Beyond T2 with three-electron density matrices: nitroallene (C₃H₃NO₂) with its H1–C1–C3–N dihedral at 120°, (6e, 6o)

The model geometry is Cs, with these bond lengths in Å: C1–C2 1.29; C2–C3 1.30; C3–N 1.44; N–O1 1.21; N–O2 1.21; C1–H1, C1–H2 1.08; C3–H3 1.07. Angles: C1–C2–C3 180°, C2–C3–N 121°, O1–N–C3 116°, O2–N–C3 119°, H3–C3–N 114°, H1–C1–C2 122°. Dihedrals: H1–C1–C3–N −89°, C2–C3–N–O1 180°, O2–N–C3–C2 0°, H3–C3–N–O1 0°. From there the two halves turn rigidly about C1–C3, until the dihedral H1–C1–C3–N is 120°. H is the Coulomb Hamiltonian of 6 electrons in the 6 natural orbitals of a singlet CASSCF/6-31G solution, with 19 inner orbitals kept full. This finite model is defined by its integrals in double precision, and its lower bounds say nothing about the continuum.

Orbitals (main atomic weights):
1: π(C–C); C2 2p 45%, C3 2p 38%
2: π(C1–C2); C2 2p 45%, C1 2p 36%
3: nonbonding; O1 2p 50%, O2 2p 49%
4: π*(N–O); N 2p 31%, O1 2p 28%, O2 2p 27%
5: π*(C1–C2); C2 2p 45%, C1 2p 39%
6: π*(C2–C3); C2 2p 46%, C3 2p 34%

The determinant Φ with occupations |222000⟩ lies at −319.1406 hartree. E is H's lowest singlet eigenvalue, in millihartree (mEh) from there, and −E will be called the correlation energy. How much of the gap that the two-electron conditions leave do the four three-electron conditions close, and which of them matter?

Energy bounds are rounded outwards (lower ones down, upper ones up). The gaps and percentages that follow come from the printed numbers.

⟨H⟩ is linear in the one- and two-electron density matrices (the moments), so its minimum under conditions that every state obeys is a lower bound, here certified in interval arithmetic. The minimizing moments are called the optimum. With annihilators a, occupations n = a†a and their total N, ⟨B†B⟩ ≥ 0 for any linear combination B of monomials aa (D), a†a† (Q) or a†a (G). For aaa (T1) or a†aa (T2), the three-electron terms cancel in ⟨B†B + BB†⟩ ≥ 0. The moments are spin-invariant, and obey the sum rules ⟨X(N − 6)⟩ = ⟨XS_z⟩ = 0 for X = 1 or a†a.

Full CI (175 singlet functions) gives a state Ψ with the leading weights |222000⟩ 0.839, |220200⟩ 0.071, |202020⟩ 0.023, |112011⟩ 0.018, |022002⟩ 0.011, |112020⟩ 0.0038. Ψ proves E ≤ −119.3472 and is numerically exact, so a lower bound's gap to that is its own slack. With two-electron moments alone:
conditions | E ≥ | gap | gap over −E | seconds
DQG | −122.58 | 3.2328 | 2.7% | 0.2
DQG+T1 | −119.884 | 0.5368 | 0.45% | 0.3
DQG+T1+T2 | −119.3948 | 0.0476 | 0.040% | 1.9

T1 and T2 each ask only that a sum of two squares be positive. With three-electron moments as further unknowns, each square can be held positive alone: ⟨B†B⟩ ≥ 0 for B of type aaa (D3) and a†a†a† (Q3), which add up to T1, and a†aa (E3) and a†a†a (F3), which add up to T2. The sum rules, now also with X = a†a†aa, tie the 20 electron triples to the 15 pairs. The unknowns grow from 372 to 3,067, and the new conditions are matrices of these sizes.
operators | size
D3, Q3, spin 1/2 | 70
D3, Q3, spin 3/2 | 20
E3, F3, spin 1/2 | 216
E3, F3, spin 3/2 | 90

Each line below adds some of them to DQG+T1+T2. An eigenvalue is the least value of a condition's mean square over B with coefficients of norm 1, and the last column has those below −10⁻⁵ of the conditions left out, at the optimum found. That optimum is uncertified. Its three-electron moments do not enter ⟨H⟩ and need not be unique, so one violated inequality can sometimes be mended at no cost, even where the whole condition cannot.
added | E ≥ | gap over −E | share of the DQG+T1+T2 gap closed | seconds | eigenvalues
D3 and Q3 | −119.3932 | 0.039% | 3.4% | 27 | E3 −0.0021, F3 −0.0021
E3 | −119.3518 | 0.0039% | 90% | 32 | Q3 −0.00019, F3 −0.00022
F3 | −119.3506 | 0.0028% | 93% | 31 | D3 −0.00014, E3 −0.00017
E3 and F3 | −119.3478 | 0.00050% | 99% | 36 | –
all four | −119.3477 | 0.00042% | 99% | 39 | –

With D3 and Q3, the optimum violates E3, for example on orbitals 1 [π(C–C)], 2 [π(C1–C2)], 3 [nonbonding], 5 [π*(C1–C2)] and 6 [π*(C2–C3)]. Take B₁ = n₃↓a₁↑, B₂ = n₃↑a₁↑, B₃ = a†₅↓a₆↑a₂↓ and B₄ = a†₂↑a₆↑a₅↑.
rounded mean of | Ψ | optimum
B₁†B₁ = n₁↑n₃↓ | 0.88273 | 0.88259
B₂†B₂ = n₁↑n₃↑ | 0.88267 | 0.88252
B₃†B₃ = n₂↓(1−n₅↓)n₆↑ | 0.01739 | 0.01745
B₄†B₄ = (1−n₂↑)n₅↑n₆↑ | 0.00165 | 0.00160
B₁†B₂ = n₁↑n₃↑n₃↓ | 0.88260 | 0.88239
B₁†B₃ = n₃↓a†₁↑a†₅↓a₆↑a₂↓ | 0.00087 | 0.00074
B₁†B₄ = n₃↓a†₁↑a†₂↑a₆↑a₅↑ | −0.00387 | −0.00374
B₂†B₃ = n₃↑a†₁↑a†₅↓a₆↑a₂↓ | 0.00087 | 0.00053
B₂†B₄ = n₃↑a†₁↑a†₂↑a₆↑a₅↑ | −0.00387 | −0.00441
B₃†B₄ = n₆↑a†₂↑a†₂↓a₅↓a₅↑ | −0.00483 | −0.00478
For B = 2B₁ − 2B₂ − B₃ − 3B₄, the last column gives ⟨B†B⟩ = 4×0.88259 + 4×0.88252 + 0.01745 + 9×0.00160 − 8×0.88239 − 4×0.00074 + 12×0.00374 + 4×0.00053 − 12×0.00441 − 6×0.00478 = −0.00439, against 0.00406 in Ψ. T2 lets this pass, because the optimum's ⟨BB†⟩ is about 7.4, which makes up for it. Imposing this 4×4 block alone gains next to nothing.

The optima can be compared with Ψ. In this selection, n with no arrow counts both spins, and S is an orbital's spin.
rounded mean of | Ψ | all four | DQG+T1+T2 | DQG
n₁ | 1.925 | 1.925 | 1.925 | 1.922
n₂ | 1.901 | 1.901 | 1.901 | 1.893
n₃ | 1.834 | 1.834 | 1.834 | 1.832
n₄ | 0.172 | 0.172 | 0.172 | 0.175
n₅ | 0.098 | 0.098 | 0.098 | 0.104
n₆ | 0.071 | 0.071 | 0.071 | 0.073
a†₄↑a†₄↓a₃↓a₃↑ | −0.264 | −0.264 | −0.264 | −0.263
a†₅↑a†₅↓a₂↓a₂↑ | −0.158 | −0.158 | −0.158 | −0.166
a†₆↑a†₆↓a₁↓a₁↑ | −0.114 | −0.114 | −0.114 | −0.134
S₁·S₂ | −0.023 | −0.023 | −0.023 | −0.016
S₅·S₆ | −0.016 | −0.016 | −0.016 | −0.013

So −119.3477 ≤ E ≤ −119.3472. The three-electron conditions close the gap to 0.0005 mEh, for 21 times the run time.